Delsarte–Yudin bounds for 88 quaternionic lines on ℍP³ with the image-screened repulsion 1/r − 1/√(r² + 0.16)

N = 88 lines in quaternionic 4-space act as classical particles. Unit vectors x and y have the distance r = √(1 − |⟨x,y⟩|²). The energy E sums 1/r − 1/√(r² + 0.16) over all 3828 pairs, and E₀ is its minimum.

Bounds are rounded outwards (lower ones down, upper ones up). Gaps come from the printed bounds, and shares of the gap are rounded so that they add up.

Write 1/r − 1/√(r² + 0.16) as f(t), with t = |⟨x,y⟩|². The zonal polynomials of ℍP³ are P₁ = (4t − 1)/3, P₂ = (15t² − 9t + 1)/7, P₃ = (55t³ − 55t² + 15t − 1)/14, P₄ = (1001t⁴ − 1430t³ + 660t² − 110t + 5)/126, … By the addition theorem, each structure factor S_k = 1 + (1/44) Σ_pairs P_k(t) is a sum of squares. For h = Σ c_k P_k,
E = 3872 c₀ − 44 h(1) + Σ_pairs (f − h) + 44 Σ_(k≥1) c_k S_k,
so E₀ ≥ 3872 c₀ − 44 h(1) if h ≤ f and c₁, c₂, … ≥ 0.

Where should h touch f? The uniform moments are ⟨t^j⟩ = 1/4, 1/12, 1/30, 1/66, … If S₁ to S_m vanished, a particle's 87 partners would have Σ t^j = 88⟨t^j⟩ − 1 = 21, 19/3, 29/15, 1/3, … up to j = m. Rule m, the Gauss or Radau quadrature for these sums, puts w partners at each root t of a polynomial. As f's derivatives are nonnegative, its Hermite interpolant there is an h ≤ f. Each has c_k ≥ 0, and proves E₀ ≥ 44 Σ w f. The last column is the rule's own 1 + Σ w P_(m+1)(t), which no real configuration can make negative. All entries are calculated from the unrounded t and w.
m | polynomial | t (w) | f(t) | lower bound | S_(m+1)
1 | 29t − 7 | 7/29 (87) | 0.1048 | 401.0 | −2.7
2 | t(63t − 19) | 0 (17.37), 0.302 (69.63) | 0.07152, 0.1173 | 413.92 | −0.091
3 | 225t² − 72t + 1 | 0.015 (19.16), 0.305 (67.84) | 0.07300, 0.1181 | 414.205 | 2.0
At m = 4, the rule has a root outside (0, 1). Rule 3 has S₅ = 0.55, S₆ = 1.1, S₇ = 1.0, S₈ = 1.0, S₉ = 0.95, and nothing negative up to k = 16, so by duality those degrees add nothing.

For an explicit h of degree 3, round the nodes to 0.01, 0.01, 0.31, 0.31 (doubled where h is tangent). Calculated unrounded and shown to 6 decimals, f's divided differences are
order 0: 0.072533, 0.072533, 0.119206, 0.119206
order 1: 0.102158, 0.155577, 0.23433
order 2: 0.178065, 0.26251
order 3: 0.281484
h = 0.072533 + 0.102158(t − 0.01) + 0.178065(t − 0.01)² + 0.281484(t − 0.01)²(t − 0.31)
= 0.071521 + 0.10037t + 0.085175t² + 0.281484t³
= 0.113094 + 0.182698 P₁ + 0.171108 P₂ + 0.071651 P₃.
Here f − h = (t − 0.01)²(t − 0.31)² f⁽⁴⁾(ξ)/24 ≥ 0, h(1) = 0.53855 and E₀ ≥ 414.20.

The best of 299 numerical descents has, numerically, 48 kinds of site, with t from 0.0001 to 0.411. Its verified energy gives 414.205 ≤ E₀ ≤ 415.185. Random positions average 439.88, so the correlation energy (the amount that the upper bound saves) is 24.70. Relative to the correlation energy, the gap is 57% at degree 1, 5.1% at 2 and 4.0% at 3.

Of the remaining gap of 0.980, Σ (f − h) supplies 24.6% (all shares are uncertified, and from unrounded values). Here the trial's pairs are assigned to the relaxed optimum's nearest shell in t:
r | partners, relaxed | partners, trial | share of gap
0.833 | 67.8 | 67.41 | 22.2%
0.993 | 19.2 | 19.59 | 2.4%
The S_k supply 75.4%. Forbidding P_k at degree 3 adds the last column to the relative gap. A 0 means zero within the solvers' tolerance.
k | c_k | relaxed S_k | trial S_k | share of gap | loss
1 | 0.182 | 0 | 4.5×10⁻⁵ | under 0.1% | 441%
2 | 0.170 | 0 | 0.010 | 8.0% | 53%
3 | 0.0714 | 0 | 0.21 | 67.4% | 1.1%

No slack term can exceed the gap, so a ground state has every r ≥ 0.28 (by interval bounds on the last f − h; the trial's least is 0.768) and S₁ ≤ 0.980/(44c₁) ≤ 0.13.